One electron on the bare nuclei of C₄H₁₀Si (SMILES [SiH3]C1CCC1)

The 15 nuclei of C₄H₁₀Si are fixed by this idealized Z-matrix, in bohr and degrees:
Si1
C2 Si1 3.61
C3 C2 2.93 Si1 116.2
C4 C3 2.92 C2 87 Si1 143
C5 C4 2.92 C3 87.1 C2 −26
H6 Si1 2.81 C2 110.4 C3 70
H7 Si1 2.81 C2 110.4 C3 −170
H8 Si1 2.81 C2 110.6 C3 −50
H9 C2 2.07 Si1 110.6 H6 −60
H10 C3 2.07 C2 115.8 Si1 −100
H11 C3 2.07 C2 115.9 Si1 29
H12 C4 2.06 C3 115.9 C2 −143
H13 C4 2.07 C3 113.8 C2 89
H14 C5 2.07 C2 115.8 Si1 100
H15 C5 2.07 C2 115.9 Si1 −29
One nonrelativistic electron in ℝ³ has H = −½Δ − Σ Zᵢ/rᵢ in atomic units. We enclose the deepest levels of this ion, C₄H₁₀Si⁴⁷⁺.

Bounds are rounded outwards (lower ones down, upper ones up). Percentages come from the printed numbers.

Near a nucleus Z, the other 14 attract by Φ + U₁ + U₂ + …, where the multipole Uₗ has the angular mean square (Mₗrˡ)²/(2l+1), so M₁ is the field. Its 1s level should be near e = −Z²/2 − Φ. Distances are shown rounded, but all sums use them unrounded.
Si1: Φ = 6/3.61 + 6/5.56 + 6/7.29 + 6/5.55 + 3×1/2.81 + 1/4.75 + 1/6.74 + 1/5.73 + 1/8.74 + 1/8.56 + 1/6.73 + 1/5.71 ≈ 6.800, so e ≈ −104.800. The fields, 0.46 from C2, 0.19 from C5, 0.19 from C3, 0.13 from H6 and 10 more, combine to M₁ = 0.938; M₂ = 0.165 and M₃ = 0.070.

Cutting space into disjoint balls and their exterior, with Neumann conditions, lowers every level. For a nucleus alone in a ball of radius d, the slopes of hydrogen's regular s and p solutions at Zd give floors, in units of Z²: Si (d = 1) has its first two levels above −0.501×196 and −0.127×196; C (d = 0.7) has no level under −0.522×36; H (d = 0.6) has no level under −2.557. In Si1's ball the others attract by at most Σ Z/(distance − 1) ≈ 6/2.61 + 6/4.56 + 6/6.29 + 6/4.55 + 3×1/1.81 + 1/3.75 + 1/5.74 + 1/4.73 + 1/7.74 + 1/7.56 + 1/5.73 + 1/4.71, which rounds up to 8.9. The exterior's potential is harmonic, so it is lowest on some ball's surface. For each ball, here are that attraction, the floors under its first two levels, and the floor under the potential on its surface.
ball | others | first | second | surface
Si1 | 8.9 | −107.1 | −33.8 | −22.9
C2 | 15.0 | −33.8 | – | −23.6
C3, C5 | 13.4 | −32.2 | – | −22.0
C4 | 12.6 | −31.4 | – | −21.2
H9 (the worst H) | 14.0 | −16.6 | – | −15.7
So at most one level lies under ρ = −33.8, set by Si1's second level, and the ground energy is at least −107.1, against −1152 for the united atom. The balls tried give no ρ a full hartree above the 1s levels of C, so those aren't enclosed.

With that count, Temple's lower bound lies about σ²/(−33.8 − e) under the energy of a trial function with variance σ². A plain 1s has σ² ≈ M₁²/Z² + 9M₂²/2Z⁴ + 45M₃²/Z⁶. The factor 1 + Σ Uₗ(1/(lZ²) + r/((l+1)Z)), over l ≤ L, cancels those multipoles and gains about 9M₁²/4Z⁴ + 15M₂²/2Z⁶ + 525M₃²/8Z⁸.
Si1: σ² ≈ 0.938²/196 + 0.165²/8537 + 0.070²/167323 ≈ 0.0045, and with every remainder bounded it is at most 0.0045, costing 0.0045/71.0 = 6.3×10⁻⁵. Polarizing gains 5.2×10⁻⁵ + 2.7×10⁻⁸ + 2.2×10⁻¹⁰, and leaves σ² ≤ 3.6×10⁻⁶, 5.1×10⁻⁸, 2.0×10⁻⁸ for L = 1, 2, 3.

Temple's and Ritz's bounds take 0.1 s of interval arithmetic. The table has the level's enclosure without polarization, its widths before rounding as L grows, and the best enclosure.
level | near | L=0 | widths at L=1, 2, 3 | best | width/Φ
1 | Si1 | [−104.800436, −104.800372] | 5×10⁻⁸, 7×10⁻¹⁰, 2×10⁻¹⁰ | [−104.800423751, −104.800423749] | 3×10⁻⁸%

To more digits Si1's e is in [−104.8003722, −104.8003721], so level 1 lies between 5.15×10⁻⁵ and 5.17×10⁻⁵ below it. The balls' −107.1 was 2.2% too low.